Frustrating spins 1 on a pair of butterflies sharing a body site

All 7 sites have spin s = 1. H = Σ J Sᵢ·Sⱼ over 10 bonds:
J = 4 on 1–2, 2–3
J = 3 on 2–4, 2–5, 2–6, 2–7
J = x on 1–4, 1–5, 3–6, 3–7
As x rises from 0, bound the first point x* at which the ground state's total spin changes.

Bounds are rounded outwards (lower ones down, upper ones up), and the intercepts and slopes of the states' lines are rounded up. Percentages come from the printed bounds.

Write H = A + xB. For x ≤ 0, Lieb–Mattis applies to the sublattices {1,3…7} and {2}, of spins 6×1 = 6 and 1, so S = 5. Let E be the lowest energy with S = 5, and F that of the other 7 sectors. Certified diagonalization (<0.1 s) gives, at x = 0:
S | multiplets | energy ≥ | slope ⟨B⟩ ≤
1 | 91 | −12.001 | 0.000
2 | 105 | −14.725 | 0.993
3 | 84 | −17.569 | 1.991
4 | 49 | −20.469 | 2.990
5 | 21 | −23.399 | 3.991
6 | 6 | −3.413 | 3.989
7 | 1 | 19.999 | 4.001
The one sector left out has energy ≥ −9.001.

Split B into solvable pieces, with S(…) summing spins:
  S₁·S(4,5) ≥ −1×(2 + 1) = −3; likewise S₃·S(6,7)
So B ≥ −2×3 = −6. By Weyl, F ≥ −20.469 − 6x while E's state at x = 0 gives E ≤ −23.398 + 3.991x, so x* ≥ 2.929/9.991 ≥ 0.293.

E and F are concave, so they lie above their chords and below their states' lines ⟨A⟩ + x⟨B⟩. The spin holds while one of E's lines is under F's chords, and has changed once one of F's lines is under E's chords. A coarse scan first finds the spin changed at x = 1.5, so start there.
x = 1.5: E ≥ −17.418 with line −23.393 + 3.984x, and F ≥ −19.078 (S = 3) with line −16.098 − 1.986x.
  −23.393 + 3.984x minus F's chord is −2.924 at 0 and 1.661 at 1.5, so x* ≥ 1.5×2.924/4.585 ≥ 0.95.
  −16.098 − 1.986x minus E's chord is 7.301 at 0 and −1.659 at 1.5, so x* ≤ 1.5×7.301/8.96 ≤ 1.23.
x = 1.1: E ≥ −19.012 with line −23.396 + 3.986x, and F ≥ −18.675 (S = 4) with line −19.881 + 1.098x.
  [0, 1.1] is safe: at worst, at 1.1, −19.011 < −18.675.
  −23.396 + 3.986x minus F's chord is −0.3364 at 1.1 and 1.661 at 1.5, so x* ≥ 1.1 + 0.4×0.3364/1.9974 ≥ 1.167.
  −19.881 + 1.098x minus E's chord is 0.3388 at 1.1 and −0.816 at 1.5, so x* ≤ 1.1 + 0.4×0.3388/1.1548 ≤ 1.218.
x = 1.25: E ≥ −18.414 with line −23.395 + 3.986x, and F ≥ −18.585 (S = 3) with line −16.141 − 1.954x.
  −23.396 + 3.986x minus F's chord is −0.3364 at 1.1 and 0.1715 at 1.25, so x* ≥ 1.1 + 0.15×0.3364/0.5079 ≥ 1.199.
x = 1.21: E ≥ −18.5733 with line −23.3955 + 3.9854x, and F ≥ −18.5574 (S = 4) with line −19.728 + 0.9676x.
  [1.1, 1.21] is safe: at worst, at 1.21, −18.573 < −18.558.
  −23.3955 + 3.9854x minus F's chord is −0.015766 at 1.21 and 0.17125 at 1.25, so x* ≥ 1.21 + 0.04×0.015766/0.187016 ≥ 1.2133.
  −19.728 + 0.9676x minus E's chord is 0.016096 at 1.21 and −0.1045 at 1.25, so x* ≤ 1.21 + 0.04×0.016096/0.120596 ≤ 1.2154.

So 1.2133 ≤ x* ≤ 1.2154. The width is 0.17% of the lower end, and Weyl's bound reached 24% of that end. Classical spins start to cant near 1.20. Further diagonalization finds a ground state with S = 4 at x = 1.22; S = 3 at x = 1.5; S = 1 at x = 3, 4.5, 6, 9, 15 and 30.